CH₃⁸⁺ as an irregular planar cluster: a two-sided bound from Temple's inequality, with the next level bounded by Sturmians

An electron moves around these fixed nuclei, with positions (x, y, z) in bohr:
  1: charge 6 at (0, 0, 0)
  2: charge 1 at (0.17, −0.06, 0)
  3: charge 1 at (0.29, 0.02, 0)
  4: charge 1 at (0.11, 0.07, 0)
E is the ground-state energy. In atomic units, without the constant repulsion between the nuclei, H = −∇²/2 + V, where V is the sum over the nuclei of −(charge)/(distance from the nucleus). Write Δ for ∇².
A variational calculation with many Gaussians gives E ≈ −31.392 (computed). It guides the search, but the proof does not rely on it. The task is to bound E from both sides, without a basis set. Proved bounds are rounded outwards at each step, and the window comes from the printed bounds.

Let E₁ be the next level among states that are even in z, as the lowest one is. On these states (H − E)(H − E₁) ≥ 0, as no level lies between. For a trial state with mean ⟨H⟩ < E₁ and variance σ² = ⟨H²⟩ − ⟨H⟩², that gives
  ⟨H⟩ − σ²/(E₁ − ⟨H⟩) ≤ E ≤ ⟨H⟩ (Temple's inequality).
E₁ may be replaced by a proved lower bound that is still above ⟨H⟩, but not by a variational estimate, which is too high. So first bound E₁ from below.

Let T = (k² − ∇²)/2. By the Birman–Schwinger principle, H has as many levels below −k²/2 as −kT⁻¹V has eigenvalues above k. For one nucleus of charge Z, that operator's eigenvalues are Z/n, and its eigenfunctions are the Sturmians of shell n, which are hydrogen-like orbitals that all have the exponent k. Keep the shells n ≤ N on each nucleus, and raise its other eigenvalues to Z/(N + 1). In the inner product ⟨f|T|g⟩, that gives
  −kT⁻¹V ≤ C + F,
where the number C is the sum of Z/(N + 1) over the nuclei, and F is the sum of Z(1/n − 1/(N + 1)) times the projection on each shell that is kept. F has finite rank, so its eigenvalues are those of a small matrix of the Sturmians' overlaps. These are polynomials times exponentials, such as (1 + kR) exp(−kR) for two 1s Sturmians a distance R apart. If C plus F's second largest eigenvalue on these states is at most k, then E₁ ≥ −k²/2. Here are the smallest such k, rounded up, as shells are added:
  N | size of the matrix | C | k | F's two largest eigenvalues | −k²/2, rounded down
  1 | 4 | 4.500 | 4.93 | 3.952, 0.426 | −13
  2 | 16 | 3.000 | 4.71 | 5.430, 1.701 | −12
One more step, not shown, raises the bound by less than 5% of its distance from the computed E, so it is not kept. At k = 4.71, the condition was verified in interval arithmetic, which proves E₁ ≥ −12.

Terms that are alike share a coefficient, and are written as sums:
  Σ is over all the nuclei
  Σ_A is over nucleus 1
  Σ_B is over nucleus 2
  Σ_D is over nucleus 4
  Σ_K is over the pair (1, 4), 0.13 apart
  Σ_L is over the pair (2, 3), 0.14 apart
  Σ_M is over the pair (2, 4), 0.14 apart
  Σ_N is over the pair (1, 2), 0.18 apart
  Σ_O is over the pair (3, 4), 0.19 apart
Inside a sum, a is the electron's distance from the first nucleus and b from the second. So |∇a| = 1 and Δa = 2/a, and c = ∇a·∇b is the cosine of the angle between the directions to the two nuclei. Also r² = x² + y² + z².

Now take ψ = P, with P a combination of Slater-like functions, so that Hψ = VP − ΔP/2. The variance is the mean square of Hψ/ψ − ⟨H⟩, the deviation of the local energy. The tables of regions show where that is large, but do not steer the search. Each round scans a fixed list of functions, with exponents and constants sized from the variational calculation, skipping any that are nearly combinations of those in use. Of the candidates that do not raise ⟨H⟩ too far, it keeps the one that gives the least σ². The others shown are sampled afterwards, favouring a low σ² or ⟨H⟩ but leaving out near-ties with the one kept. These rounds are only computed, and the last state is then treated rigorously.

Using the computed E, draw an exponent at random near 0.9√(−2E), and round it. Start with equal orbitals on all the nuclei, P = Σ(exp(−7.2a)).
Then ⟨H⟩ ≈ −27.3 and σ² ≈ 400. Temple's correction is about 400/15 ≈ 27.

Round 1. The variance comes from these regions:
  region | probability | share of σ² | mean deviation there
  within 0.05 of nucleus 1 | 1% | 16% | −70
  within 0.05 of nucleus 2 | 1% | 17% | 50
  within 0.05 of nucleus 3 | 1% | 24% | 70
  within 0.05 of nucleus 4 | 2% | 14% | 38
  in between | 82% | 29% | −1
  over 0.3 from every nucleus | 13% | under 0.5% | −1.7
Some of the candidates have these Laplacians:
  f = Σ_N(exp(−7.2a)/(0.5 + b)), Δf = Σ_N((−14.4/(a(0.5 + b)) + 51.84/(0.5 + b) − 2/(b(0.5 + b)²) + 14.4c/(0.5 + b)² + 2/(0.5 + b)³) exp(−7.2a)).
  f = Σ_N((b² − a²) exp(−20b)), Δf = Σ_N((40a²/b − 120b − 400a² + 80ac + 400b²) exp(−20b)).
  f = y² exp(−10√(0.1 + r²)), Δf = (2 + 100r²y²/(0.1 + r²) + 10r²y²/((0.1 + r²)√(0.1 + r²)) − 70y²/√(0.1 + r²)) exp(−10√(0.1 + r²)).
  f = Σ_L((a + b) exp(−3.6a − 3.6b)), Δf = Σ_L((2/a − 7.2(a + b)/a + 2/b − 7.2(a + b)/b − 14.4(1 + c) + 25.92(1 + c)(a + b)) exp(−3.6a − 3.6b)).
With the coefficients that minimize σ² for each of the 90 candidates, the results include:
  function | its coefficient | ⟨H⟩ | σ²
  Σ_N(exp(−7.2a)/(0.5 + b)) | 5.7 | −31.09 | 55.2
  Σ_N((b² − a²) exp(−20b)) | 9.4 | −27.58 | 337
  y² exp(−10√(0.1 + r²)) | 290 | −26.23 | 355
  Σ_L((a + b) exp(−3.6a − 3.6b)) | 9.7 | −25.41 | 193
Keep Σ_N(exp(−7.2a)/(0.5 + b)). Rounded, P = Σ(exp(−7.2a)) + 6 Σ_N(exp(−7.2a)/(0.5 + b)).
Then ⟨H⟩ ≈ −31.1 and σ² ≈ 55. Temple's correction is about 55/19 ≈ 2.9.

Round 2. The variance comes from these regions:
  region | probability | share of σ² | mean deviation there
  within 0.05 of nucleus 1 | 3% | 24% | 14
  within 0.05 of nucleus 2 | 1% | 39% | 33
  within 0.05 of nucleus 3 | under 0.5% | 9% | 28
  within 0.05 of nucleus 4 | 2% | 1% | −0.2
  in between | 84% | 26% | −0.9
  over 0.3 from every nucleus | 10% | 1% | −2.1
Some of the candidates have these Laplacians:
  f = Σ_B(a exp(−20a)), Δf = Σ_B((2/a − 80 + 400a) exp(−20a)).
  f = Σ_N(ab exp(−5a − 5b)), Δf = Σ_N((2a/b + 2b/a − 10a(2 + c) − 10b(2 + c) + 2c + 50ab(1 + c)) exp(−5a − 5b)).
  f = Σ_N((a + b) exp(−3.6a − 3.6b)), Δf = Σ_N((2/a − 7.2(a + b)/a + 2/b − 7.2(a + b)/b − 14.4(1 + c) + 25.92(1 + c)(a + b)) exp(−3.6a − 3.6b)).
  f = Σ_B(exp(−7.2a)/(0.2 + a)), Δf = Σ_B((−14.4/(a(0.2 + a)) + 51.84/(0.2 + a) − 2/(a(0.2 + a)²) + 14.4/(0.2 + a)² + 2/(0.2 + a)³) exp(−7.2a)).
  f = Σ_N(exp(−7.2a − 3.6b)), Δf = Σ_N((−14.4/a − 7.2/b + 12.96(5 + 4c)) exp(−7.2a − 3.6b)).
  f = Σ_K(exp(−3.6a − 3.6b)), Δf = Σ_K((−7.2/a − 7.2/b + 25.92(1 + c)) exp(−3.6a − 3.6b)).
With the coefficients that minimize σ² for each of the 89 candidates, the results include:
  function | its coefficient | ⟨H⟩ | σ²
  Σ_B(a exp(−20a)) | 7.9 | −31.03 | 48.2
  Σ_N(ab exp(−5a − 5b)) | 120 | −31.21 | 13.0
  Σ_N((b² − a²) exp(−20b)) | 13 | −31.12 | 38.2
  Σ_N((a + b) exp(−3.6a − 3.6b)) | 14 | −31.09 | 16.1
  Σ_B(exp(−7.2a)/(0.2 + a)) | −0.14 | −31.17 | 35.1
  Σ_N(exp(−7.2a − 3.6b)) | −9.6 | −31.30 | 23.6
  Σ_K(exp(−3.6a − 3.6b)) | 8.3 | −31.25 | 24.3
Keep Σ_N(ab exp(−5a − 5b)). Rounded, P = Σ(exp(−7.2a)) + 9 Σ_N(exp(−7.2a)/(0.5 + b)) + 120 Σ_N(ab exp(−5a − 5b)).
Then ⟨H⟩ ≈ −31.23 and σ² ≈ 13. Temple's correction is about 13/19 ≈ 0.68.

Round 3. The variance comes from these regions:
  region | probability | share of σ² | mean deviation there
  within 0.05 of nucleus 1 | 3% | 11% | 3
  within 0.05 of nucleus 2 | 1% | 5% | 5
  within 0.05 of nucleus 3 | under 0.5% | 8% | 13
  within 0.05 of nucleus 4 | 1% | 6% | −8
  in between | 81% | 62% | −0.5
  over 0.3 from every nucleus | 14% | 8% | 2.5
Some of the candidates have these Laplacians:
  f = Σ_O(exp(−7.2a)/(0.5 + b)), Δf = Σ_O((−14.4/(a(0.5 + b)) + 51.84/(0.5 + b) − 2/(b(0.5 + b)²) + 14.4c/(0.5 + b)² + 2/(0.5 + b)³) exp(−7.2a)).
  f = Σ_N(exp(−10a − 10b)), Δf = Σ_N((−20/a − 20/b + 200 + 200c) exp(−10a − 10b)).
  f = Σ_M(exp(−1.44a − 5.76b)), Δf = Σ_M((−2.88/a − 11.52/b + 2.0736(17 + 8c)) exp(−1.44a − 5.76b)).
  f = Σ_A(a² exp(−20a)), Δf = Σ_A((6 − 120a + 400a²) exp(−20a)).
With the coefficients that minimize σ² for each of the 88 candidates, the results include:
  function | its coefficient | ⟨H⟩ | σ²
  Σ_O(exp(−7.2a)/(0.5 + b)) | −0.31 | −31.21 | 11.6
  Σ_N(exp(−10a − 10b)) | −4.0 | −31.29 | 7.82
  Σ_M(exp(−1.44a − 5.76b)) | 1.8 | −31.27 | 9.99
  Σ_A(a² exp(−20a)) | 130 | −31.26 | 11.4
Keep Σ_N(exp(−10a − 10b)). Rounded, P = Σ(exp(−7.2a)) + 8 Σ_N(exp(−7.2a)/(0.5 + b)) + 70 Σ_N(ab exp(−5a − 5b)) − 4 Σ_N(exp(−10a − 10b)).
Then ⟨H⟩ ≈ −31.29 and σ² ≈ 7.8. Temple's correction is about 7.8/19 ≈ 0.41.

Round 4. The variance comes from these regions:
  region | probability | share of σ² | mean deviation there
  within 0.05 of nucleus 1 | 3% | 12% | 3
  within 0.05 of nucleus 2 | 1% | 3% | −4
  within 0.05 of nucleus 3 | under 0.5% | 27% | 19
  within 0.05 of nucleus 4 | 1% | 5% | −5
  in between | 82% | 48% | −0.3
  over 0.3 from every nucleus | 13% | 5% | 1.4
Some of the candidates have these Laplacians:
  f = Σ_M(exp(−7.2a − 3.6b)), Δf = Σ_M((−14.4/a − 7.2/b + 12.96(5 + 4c)) exp(−7.2a − 3.6b)).
  f = Σ_O(b exp(−7.2a)), Δf = Σ_O((2/b − 14.4b/a + 51.84b − 14.4c) exp(−7.2a)).
With the coefficients that minimize σ² for each of the 87 candidates, the results include:
  function | its coefficient | ⟨H⟩ | σ²
  Σ_B(a exp(−20a)) | no gain (meaning under about 1%)
  Σ_K(exp(−3.6a − 3.6b)) | 3.0 | −31.36 | 3.62
  Σ_M(exp(−7.2a − 3.6b)) | 3.2 | −31.32 | 4.03
  Σ_O(b exp(−7.2a)) | −2.8 | −31.35 | 3.43
Keep Σ_O(b exp(−7.2a)). Rounded, P = Σ(exp(−7.2a)) + 7 Σ_N(exp(−7.2a)/(0.5 + b)) + 70 Σ_N(ab exp(−5a − 5b)) − 3.7 Σ_N(exp(−10a − 10b)) − 3 Σ_O(b exp(−7.2a)).
Then ⟨H⟩ ≈ −31.35 and σ² ≈ 3.5. Temple's correction is about 3.5/19 ≈ 0.18.

Round 5. The variance comes from these regions:
  region | probability | share of σ² | mean deviation there
  within 0.05 of nucleus 1 | 3% | 9% | 1.0
  within 0.05 of nucleus 2 | 1% | 7% | −3
  within 0.05 of nucleus 3 | under 0.5% | 2% | 4
  within 0.05 of nucleus 4 | 1% | 9% | within ±0.5
  in between | 82% | 64% | −0.2
  over 0.3 from every nucleus | 13% | 9% | 1.1
Some of the candidates have these Laplacians:
  f = Σ_A(a exp(−10a)), Δf = Σ_A((2/a − 40 + 100a) exp(−10a)).
  f = Σ_K(ab exp(−5a − 5b)), Δf = Σ_K((2a/b + 2b/a − 10a(2 + c) − 10b(2 + c) + 2c + 50ab(1 + c)) exp(−5a − 5b)).
  f = Σ_A(exp(−10a)), Δf = Σ_A((100 − 20/a) exp(−10a)).
  f = Σ_M(exp(−5.76a − 1.44b)), Δf = Σ_M((−11.52/a − 2.88/b + 2.0736(17 + 8c)) exp(−5.76a − 1.44b)).
With the coefficients that minimize σ² for each of the 86 candidates, the results include:
  function | its coefficient | ⟨H⟩ | σ²
  Σ_K(exp(−3.6a − 3.6b)) | 1.4 | −31.370 | 2.60
  Σ_B(a exp(−20a)) | −1.7 | −31.351 | 3.26
  Σ_A(a exp(−10a)) | 4.6 | −31.359 | 2.30
  Σ_K(ab exp(−5a − 5b)) | 11 | −31.349 | 3.26
  Σ_A(exp(−10a)) | −1.2 | −31.353 | 2.74
  Σ_M(exp(−5.76a − 1.44b)) | 0.34 | −31.343 | 3.25
Keep Σ_A(a exp(−10a)). Rounded, P = Σ(exp(−7.2a)) + 8 Σ_N(exp(−7.2a)/(0.5 + b)) + 50 Σ_N(ab exp(−5a − 5b)) − 4.3 Σ_N(exp(−10a − 10b)) − 2.6 Σ_O(b exp(−7.2a)) + 5 Σ_A(a exp(−10a)).
Then ⟨H⟩ ≈ −31.36 and σ² ≈ 2.3. Temple's correction is about 2.3/19 ≈ 0.12.

Round 6. The variance comes from these regions:
  region | probability | share of σ² | mean deviation there
  within 0.05 of nucleus 1 | 3% | 5% | 0.2
  within 0.05 of nucleus 2 | 1% | 2% | 1.0
  within 0.05 of nucleus 3 | under 0.5% | 4% | 4
  within 0.05 of nucleus 4 | 1% | 7% | −1.9
  in between | 83% | 79% | within ±0.05
  over 0.3 from every nucleus | 12% | 3% | 0.1
Some of the candidates have these Laplacians:
  f = Σ_O(ab exp(−5a − 5b)), Δf = Σ_O((2a/b + 2b/a − 10a(2 + c) − 10b(2 + c) + 2c + 50ab(1 + c)) exp(−5a − 5b)).
  f = Σ_K(exp(−7.2a − 3.6b)), Δf = Σ_K((−14.4/a − 7.2/b + 12.96(5 + 4c)) exp(−7.2a − 3.6b)).
  f = Σ_D(exp(−7.2a)/(0.2 + a)), Δf = Σ_D((−14.4/(a(0.2 + a)) + 51.84/(0.2 + a) − 2/(a(0.2 + a)²) + 14.4/(0.2 + a)² + 2/(0.2 + a)³) exp(−7.2a)).
  f = Σ_M((b² − a²) exp(−10b)), Δf = Σ_M((20a²/b − 60b − 100a² + 40ac + 100b²) exp(−10b)).
With the coefficients that minimize σ² for each of the 85 candidates, the results include:
  function | its coefficient | ⟨H⟩ | σ²
  Σ_O(ab exp(−5a − 5b)) | 5.6 | −31.361 | 2.24
  Σ_K(exp(−3.6a − 3.6b)) | 1.4 | −31.375 | 1.60
  Σ_K(exp(−7.2a − 3.6b)) | 1.0 | −31.368 | 1.78
  Σ_D(exp(−7.2a)/(0.2 + a)) | 0.012 | −31.361 | 2.27
  Σ_M((b² − a²) exp(−10b)) | −5.8 | −31.369 | 2.04
Keep Σ_K(exp(−3.6a − 3.6b)). Rounded, P = Σ(exp(−7.2a)) + 9.6 Σ_N(exp(−7.2a)/(0.5 + b)) + 50 Σ_N(ab exp(−5a − 5b)) − 5 Σ_N(exp(−10a − 10b)) − 2 Σ_O(b exp(−7.2a)) + 5 Σ_A(a exp(−10a)) + 1.4 Σ_K(exp(−3.6a − 3.6b)).
Then ⟨H⟩ ≈ −31.374 and σ² ≈ 1.6. Temple's correction is about 1.6/19 ≈ 0.084.

Round 7. The variance comes from these regions:
  region | probability | share of σ² | mean deviation there
  within 0.05 of nucleus 1 | 3% | 7% | 1.1
  within 0.05 of nucleus 2 | 1% | 5% | −1.0
  within 0.05 of nucleus 3 | under 0.5% | 3% | 2.2
  within 0.05 of nucleus 4 | 1% | 15% | 1.6
  in between | 83% | 69% | −0.1
  over 0.3 from every nucleus | 12% | 1% | 0.02
Some of the candidates have these Laplacians:
  f = Σ_L((b² − a²) exp(−20b)), Δf = Σ_L((40a²/b − 120b − 400a² + 80ac + 400b²) exp(−20b)).
  f = Σ_K(exp(−7.2b)/(0.5 + a)), Δf = Σ_K((−14.4/(b(0.5 + a)) + 51.84/(0.5 + a) − 2/(a(0.5 + a)²) + 14.4c/(0.5 + a)² + 2/(0.5 + a)³) exp(−7.2b)).
  f = Σ_D(exp(−7.2a)), Δf = Σ_D((51.84 − 14.4/a) exp(−7.2a)).
  f = y² exp(−7.2√(0.1 + r²))/(0.1 + r²), Δf = (2/(0.1 + r²) − 50.4y²/((0.1 + r²)√(0.1 + r²)) − 14y²/(0.1 + r²)² + 51.84r²y²/(0.1 + r²)² + 36r²y²/((0.1 + r²)²√(0.1 + r²)) + 8r²y²/(0.1 + r²)³) exp(−7.2√(0.1 + r²)).
  f = Σ_L((a² − b²) exp(−20a)), Δf = Σ_L((−120a + 40b²/a + 400a² − 400b² + 80bc) exp(−20a)).
With the coefficients that minimize σ² for each of the 84 candidates, the results include:
  function | its coefficient | ⟨H⟩ | σ²
  Σ_L((b² − a²) exp(−20b)) | 4.7 | −31.376 | 1.46
  Σ_K(exp(−7.2b)/(0.5 + a)) | −1.0 | −31.385 | 0.716
  Σ_D(exp(−7.2a)) | −1.1 | −31.379 | 1.03
  Σ_D(exp(−7.2a)/(0.2 + a)) | −0.11 | −31.383 | 0.890
  y² exp(−7.2√(0.1 + r²))/(0.1 + r²) | no gain
  Σ_L((a² − b²) exp(−20a)) | −5.4 | −31.376 | 1.49
Keep Σ_K(exp(−7.2b)/(0.5 + a)). Rounded, P = Σ(exp(−7.2a)) + 7.5 Σ_N(exp(−7.2a)/(0.5 + b)) + 33 Σ_N(ab exp(−5a − 5b)) − 4.4 Σ_N(exp(−10a − 10b)) − 2.2 Σ_O(b exp(−7.2a)) + 0.4 Σ_A(a exp(−10a)) + 5.3 Σ_K(exp(−3.6a − 3.6b)) − Σ_K(exp(−7.2b)/(0.5 + a)).
Then ⟨H⟩ ≈ −31.385 and σ² ≈ 0.73. Temple's correction is about 0.73/19 ≈ 0.038.
One more round still finds a gain, but only seven rounds were planned, so stop here.

For the last state kept, integration with interval arithmetic on boxes, with separate bounds at the nuclei and far away, gives −31.3881 ≤ ⟨H⟩ ≤ −31.3820 and σ² ≤ 0.738. Temple's correction is at most 0.738/19.3 ≤ 0.0383, which proves −31.4264 ≤ E ≤ −31.3820, a window of 0.044.